Seven quantum particles joined as a network of 12 bonds: bounds from springs

Seven distinguishable particles of mass 1, except that number 4 has mass 10, move in the two-dimensional continuum at zero total momentum. They are bonded along 15, 16, 17, 24, 26, 27, 34, 36, 37, 45, 56, 57, and H = Σpᵢ²/2mᵢ + Σ_bonds v(r), with ħ = 1. Bound the ground-state energy E for v = −1/r and v = r⁴.

Bounds are rounded outwards (lower ones down, upper ones up), and the constants in their formulas in the safe direction. Percentages come from the printed numbers.

If the kinetic energy is at least Σap², with each p conjugate to its bond, then E is at least the sum of the lowest levels e(a) of ap² + v. The naive split divides each particle's 1/2m equally among its bonds. Any springs kr²/2 on the bonds give a split that wastes nothing: if their ground state has ⟨r²⟩ = D on a bond, then a = kD²/2 and p = Σₗ⟨rₗ·r⟩pₗ/⟨r²⟩ (optimized Hall–Post). In the tables D, a and e are rounded down in turn, and sums count each bond of a row. For k = 1 the normal modes' z = ω² solve (z − 3)(z − 4)(10z⁴ − 143z³ + 679z² − 1190z + 544) = 0, and are 0.693, 2.72, 3, 4, 4.57, 6.32, so Σω = ΣD ≈ 10.9.
bonds | naive a | D | a
15 | 1/6 + 1/8 = 7/24 | 0.95722 | 0.45813
16, 17 | 1/6 + 1/8 = 7/24 | 0.97814 | 0.47837
24, 34 | 1/6 + 1/60 = 11/60 | 0.73024 | 0.26662
26, 27, 36, 37 | 1/6 + 1/8 = 7/24 | 0.99086 | 0.49090
45 | 1/60 + 1/8 = 17/120 | 0.68689 | 0.23590
56, 57 | 1/8 + 1/8 = 1/4 | 0.92015 | 0.42333

For v = −1/r, scaling gives e(a) = −1/a. The best springs obey k ∝ 1/D^(3/2), solved by iteration (0.06 s) and rounded.
bond | naive e | e at k = 1 | tuned k | D | a | e
15 | −3.429 | −2.183 | 0.42 | 1.4358 | 0.4329 | −2.311
16 (×2) | −3.429 | −2.091 | 0.37 | 1.5498 | 0.4443 | −2.251
24 (×2) | −5.455 | −3.751 | 0.85 | 0.8934 | 0.3392 | −2.949
26 (×4) | −3.429 | −2.038 | 0.42 | 1.4345 | 0.4321 | −2.315
45 | −7.059 | −4.240 | 1 | 0.8006 | 0.3204 | −3.122
56 (×2) | −4.000 | −2.363 | 0.48 | 1.3101 | 0.4119 | −2.428
Summing over bonds gives E ≥ −49.972 (naive), −30.985 (k = 1) and −29.949 (tuned k). Parabolas α + 3.74 kr²/2 that touch v lie above it, so envelope theory gives Σα + Σω ≤ −22.447 + 7.738 × √3.74, and E ≤ −7.482. A Gaussian with variances sD has ⟨H⟩ ≤ 1.9344/s − 13.487/√s, so E ≤ −23.508 at s = 0.0823. Write it as exp(−ρ²/4s). Any function of this hyperradius ρ sees at most −0.64480∇² − 43.727/ρ in 12 dimensions, the operator that reproduces those terms, so E ≤ −24.506.
Thus −29.949 ≤ E ≤ −24.506. Relative to the best upper bound, the three splits fall short by 104%, 26% and 22%, and the envelope misses by 69%. Tuning the springs closes 16% of the gap left at k = 1.

For v = r⁴, scaling gives e(a) ≥ 2.34482 a^(2/3). The best springs obey k ∝ D, solved by iteration (0.06 s) and rounded.
bond | naive e | e at k = 1 | tuned k | D | a | e
15 | 1.031 | 1.3934 | 0.97 | 0.98151 | 0.46723 | 1.4118
16 (×2) | 1.031 | 1.4342 | 0.98 | 0.99027 | 0.48051 | 1.4385
24 (×2) | 0.756 | 0.9713 | 0.78 | 0.78919 | 0.24290 | 0.9128
26 (×4) | 1.031 | 1.4591 | 1 | 1.01056 | 0.51061 | 1.4979
45 | 0.637 | 0.8952 | 0.75 | 0.75217 | 0.21215 | 0.8340
56 (×2) | 0.930 | 1.3219 | 0.94 | 0.95067 | 0.42477 | 1.3249
Summing over bonds gives E ≥ 11.226 (naive), 15.5798 (k = 1) and 15.5898 (tuned k). Parabolas α + 2.54 kr²/2 that touch v lie below it, so envelope theory gives Σα + Σω ≥ −4.197 + 10.517 × √2.54, and E ≥ 12.564. A Gaussian with variances sD has ⟨H⟩ ≤ 2.6295/s + 85.029 s², so E ≤ 15.833 at s = 0.249. Functions of its hyperradius see at most −0.87650∇² + 0.50613 ρ⁴ in 12 dimensions, so E ≤ 15.759.
Thus 15.5898 ≤ E ≤ 15.759. Relative to the best upper bound, the three splits fall short by 29%, 1.1% and 1.1%, and the envelope misses by 20%. Tuning the springs closes 6% of the gap left at k = 1.